A two-dimensional donor with Rashba coupling, in a Zeeman field

In effective atomic units, H = ½p² + 0.25(σ_xp_y − σ_yp_x) − 0.25σ_z − 1/r, with Pauli matrices σ. Enclose E, the lowest level with J_z = L_z + σ_z/2 = −1/2, in the 2D continuum.

Bounds, including intermediate ones, are rounded outwards (lower ones down, upper ones up), and each ε up to which W ≥ 0 is proved is rounded down. Gaps and percentages come from the printed numbers.

Without the attraction, H₀ has the lowest band ½p² − √((0.25p_y)² + (0.25p_x)² + 0.25²). At its minimum the spin lies along the field, and the energy is E₀ = −0.25.

Absorbing the coupling into a matrix gauge field costs at most (0.0625 + 0.0625)/2, so the diamagnetic inequality gives E ≥ −2 − 0.0625 − 0.25 = −2.3125. Giving 0.445p² to the attraction puts its lowest level in this sector, n = 1/2, at −2/0.89. Then the band of H₀ − 0.445p² starts at −0.25²/0.22 − 0.11·0.25²/0.125 ≥ −0.340. Together, E ≥ −2.588. From above, the trial function e^(−λr) with n, m, spin = 1/2, 0, ↓ has ⟨H⟩ = 0.5λ² − 2λ + 0.25, and λ = 2 gives E ≤ −1.75.

To prove E ≥ ε, show that H − ε has no negative eigenvalue. For a share t of the kinetic energy, write H − ε = [t(p² + λ²)/2 − 1/r] + W. The bracket is diagonal in the Sturmians, which are Coulomb functions with the common exponent λ and ⟨1/r⟩ = 1. Its entries are tλn − 1, with n = radial nodes + |m| + ½, so only the first few are negative. If W ≥ 0, then W ≥ WP(PWP)⁻¹PW for any projector P (Aronszajn), and with P on a few Sturmians that leaves a finite matrix. For one function φ, with w = ⟨s, Wφ⟩ on each Sturmian s, the determinant changes sign, so that one negative eigenvalue is lifted, if ⟨φ, Wφ⟩ + Σw²/(tλn − 1) < 0. Sturmians left out of a table have w = 0.

Take t = 0.9, λ = 1.8 and ε = −1.836. Then the band of H₀ − 0.45p² starts at −0.25²/0.2 − 0.1·0.25²/0.125 = −0.3625. That is at least ε + tλ²/2 = −0.378, so W ≥ 0. For the single Sturmian φ with n, m, spin = 1/2, 0, ↓,
  Wφ = [0.09/r + 0.216 + 0.25(σ_xp_y − σ_yp_x) − 0.25σ_z]φ.
The table has each operator's element between s and φ at λ = 1. By scaling, w is their sum with the weights 0.216/1.8 = 0.12, 0.25 and −0.25/1.8 ≈ −0.13889, plus 0.09 for s = φ.
s (n, m, spin) | overlap | σ_xp_y − σ_yp_x | σ_z | w | tλn − 1 | w²/(tλn − 1)
1/2, 0, ↓ | 1/2 | 0 | −1/2 | 0.21945 | −0.19 | −0.25346
3/2, 0, ↓ | −1/2 | 0 | 1/2 | −0.12945 | 1.43 | 0.011718
3/2, −1, ↑ | 0 | −√2/2 | 0 | −0.17678 | 1.43 | 0.021854
The last column and ⟨φ, Wφ⟩ = 0.21945 add up to −4.4e-4 < 0. That lifts the bracket's only negative entry, so E ≥ −1.836.

A mixture φ = Σ c·s does better, at t = 0.78, λ = 2 and ε = −1.83. Then the band of H₀ − 0.39p² starts at −0.25²/0.44 − 0.22·0.25²/0.125 ≥ −0.25205. That covers ε + tλ²/2 = −0.27. With ⟨X⟩ for ⟨s, Xφ⟩ at λ = 2,
  w = ⟨s, Wφ⟩ = 0.44·n·c − 0.17⟨1⟩ + 0.25⟨σ_xp_y − σ_yp_x⟩ − 0.25⟨σ_z⟩.
s (n, m, spin) | c | ⟨1⟩ | ⟨σ_xp_y − σ_yp_x⟩ | ⟨σ_z⟩ | w | tλn − 1 | w²/(tλn − 1)
1/2, 0, ↓ | 8 | 2.000 | −0.7071 | −2.000 | 1.743 | −0.22 | −13.81
3/2, 0, ↓ | 0 | −2.000 | 0 | 2.000 | −0.1600 | 1.34 | 0.019
3/2, −1, ↑ | 1 | 0.7500 | −5.657 | 0.7500 | −1.069 | 1.34 | 0.8528
5/2, 0, ↓ | 0 | 0 | 0.7071 | 0 | 0.1768 | 2.9 | 0.011
5/2, −1, ↑ | 0 | −0.4330 | 0 | −0.4330 | 0.1819 | 2.9 | 0.011
Here Σ cw = 12.88 and the last column sums to −12.92. Their total is negative, so E ≥ −1.83.

Now P takes all Sturmians with n ≤ N. The upper bound is Rayleigh–Ritz's in the same shells, with its own λ, and both are checked in interval arithmetic.
N | functions | λ | t | lower | upper | gap/binding | seconds, given λ
1/2 | 1 | 1.9 | 0.854 | −1.8315 | −1.750 | 0.052 | 0.01
3/2 | 3 | 1.8 | 0.9 | −1.825698 | −1.82548 | 1.4e-4 | 0.008
5/2 | 5 | 1.9 | 0.85 | −1.8256750 | −1.8256736 | 8.9e-7 | 0.009
The binding energy obeys 1.5756736 ≤ E₀ − E ≤ 1.5756750, and relative gaps use its lower end. The earlier lower bounds fall short of the best upper one by 31% (diamagnetic inequality), 48% (shared kinetic energy), 0.66% (one-function projection) and 0.27% (mixture).

Perturbation theory from −2 adds 0.25 at first order, and −0.0625 (|m| = 1) at second order. Its total, −1.8125, is above the best upper bound by 0.84% of the binding energy.

At N = 3/2 and λ = 1.8, a small t leaves more Sturmians with tλn < 1, and a large t makes W ≥ 0 fail sooner:
t | 1/(tλ) | W ≥ 0 is proved up to ε = | lower
0.09 | 6.17 | −0.396 | none found
0.2 | 2.78 | −0.574 | none found
0.5 | 1.11 | −1.060 | −1.82623
0.9 | 0.617 | −1.821 | −1.825698
0.94 | 0.591 | −2.074 | −2.074

The best Ritz function's moments (uncertified), with the first trial's in brackets, are ⟨1/r⟩ ≈ 3.97 (4.00), ⟨r⟩ ≈ 0.507 (0.500), ⟨σ_xp_y − σ_yp_x⟩ ≈ −0.591 (0) and ⟨σ_z⟩ ≈ −0.930 (−1.00). The weights of abs(m) = 0 and 1 are 0.9650 and 0.0350.

Other levels, bounded the same way:
sector | level | lower | upper | level − E ≥ | ≤
J_z = 1/2 | 1 | −2.3027 | −2.3026 | −0.4771 | −0.4769
J_z = 3/2 | 1 | −0.5094 | −0.5093 | 1.3162 | 1.3164
J_z = −3/2 | 1 | −0.3659 | −0.3658 | 1.4597 | 1.4599

Varying a factor on the coupling, which leaves E₀ the same:
factor | binding at least | at most
0.3 | 1.5069 | 1.5070
0.7 | 1.5375 | 1.5376
1 | 1.5756 | 1.5757
1.4 | 1.6451 | 1.6452